Sums of squares for a spin-½ chain with XX, XZ and YY terms

Each site n ∈ ℤ has a spin ½, with Pauli matrices Xₙ, Yₙ, Zₙ, and

H = Σₙ [XₙXₙ₊₁ + 1.5 XₙZₙ₊₁ − 0.5 YₙYₙ₊₁].

Bound the ground-state energy per site, e, by writing H as a constant plus squares.

Bounds are rounded outwards (lower ones down, upper ones up), but values after ≈ are rounded to the nearest. Gaps come from the printed numbers.

Term by term, e ≥ −3. Anticommuting terms do better: (X₁X₂ + 1.5X₁Z₂ − 0.5Y₂Y₃)² = 3.5, so e ≥ −√3.5 ≥ −1.871.

A square A†A has a nonnegative mean, and a Pauli string's lies in [−1, 1]. Write ≃ for equality once summed over translates.
A = 4Y₁ − 12Y₂ − 4iX₁X₂ − iX₂X₃ + 7iZ₂X₃ + 6iZ₂Z₃ has A†A = 262 + 96X₁Z₂ − 96Y₁Y₂ − 32Z₁X₂ + 168X₂X₃ + 144X₂Z₃ + 12Y₂Y₃ + 24Z₂X₃ + 8X₁X₃ ≃ 262 + 168X₁X₂ + 240X₁Z₂ − 84Y₁Y₂ − 8Z₁X₂ + 8X₁X₃.
The summand of H is then ≃ (1/168) A†A − 131/84 + (1/14) X₁Z₂ + (1/21) Z₁X₂ − (1/21) X₁X₃, so e ≥ −131/84 − 1/14 − 1/21 − 1/21 = −145/84 ≈ −1.7262.

A better choice:
B = 9 + iY₁ + 4X₁Z₂ − 2Y₁Y₂ + 5X₂X₃ + 5X₂Z₃ has B†B = 152 + 72X₁Z₂ − 36Y₁Y₂ − 16Z₁X₂ − 8Z₁Z₂ + 90X₂X₃ + 90X₂Z₃ ≃ 152 + 90X₁X₂ + 162X₁Z₂ − 36Y₁Y₂ − 16Z₁X₂ − 8Z₁Z₂.
C = 9 + 3iY₁ − 5iY₂ − 5Y₁Y₂ + 8X₂X₃ + 4X₂Z₃ has C†C = 220 − 120Y₁Y₂ + 144X₂X₃ + 72X₂Z₃ + 80Z₂X₃ + 40Z₂Z₃ ≃ 220 + 144X₁X₂ + 72X₁Z₂ − 120Y₁Y₂ + 80Z₁X₂ + 40Z₁Z₂.
The summand of H is then ≃ 0.00855 B†B + 0.0016 C†C − 1.6516 + 0.0001 X₁X₂ − 0.0003 X₁Z₂ − 0.0002 Y₁Y₂ + 0.0088 Z₁X₂ + 0.0044 Z₁Z₂, so e ≥ −1.6654, after subtracting the sizes of the leftover strings.

Matrix-product states of bond dimension χ give e ≤ −1.539 (χ = 2) and −1.542 (χ = 4 to 32). From its unrounded means, the best has ⟨B†B⟩ = 10 and ⟨C†C⟩ = 17. With their weights these contribute 0.086 + 0.027 = 0.113 to its excess of about 0.123 over −1.6654, and the leftover strings the rest. The best product state found has −1.401, which puts the correlation energy at about 0.141. Gaps to −1.542 below are fractions of that.

A semidefinite program finds the best squares built from all strings, of limited length, in a window of sites, with leftover terms of H bounded by their size:

most factors | most sites spanned | window | strings | e ≥ | gap | time
1 | 1 | 4 | 13 | −2.303 | 540% | 0.02 s
1 | 1 | 12 | 37 | −2.303 | 540% | 0.02 s
2 | 2 | 4 | 40 | −1.649 | 76% | 0.02 s
2 | 2 | 10 | 112 | −1.585 | 30% | 0.1 s
2 | 3 | 6 | 100 | −1.587 | 32% | 0.1 s
3 | 3 | 4 | 112 | −1.649 | 76% | 0.07 s
3 | 3 | 6 | 208 | −1.575 | 23% | 0.6 s
2 | 3 | 10 | 184 | −1.575 | 23% | 0.9 s
3 | 3 | 8 | 304 | −1.555 | 9.2% | 4 s
3 | 4 | 6 | 397 | −1.575 | 23% | 3 s

So −1.555 ≤ e ≤ −1.542. The lower bound comes from the row (3, 3, 8), by a separate certificate that is not printed.

uncertified mean | best row's optimum | trial state
XₙXₙ₊₁ | −0.613 | −0.635
XₙZₙ₊₁ | −0.512 | −0.503
YₙYₙ₊₁ | 0.348 | 0.308
ZₙXₙ₊₁ | −0.511 | −0.502
ZₙZₙ₊₁ | 0.069 | 0.035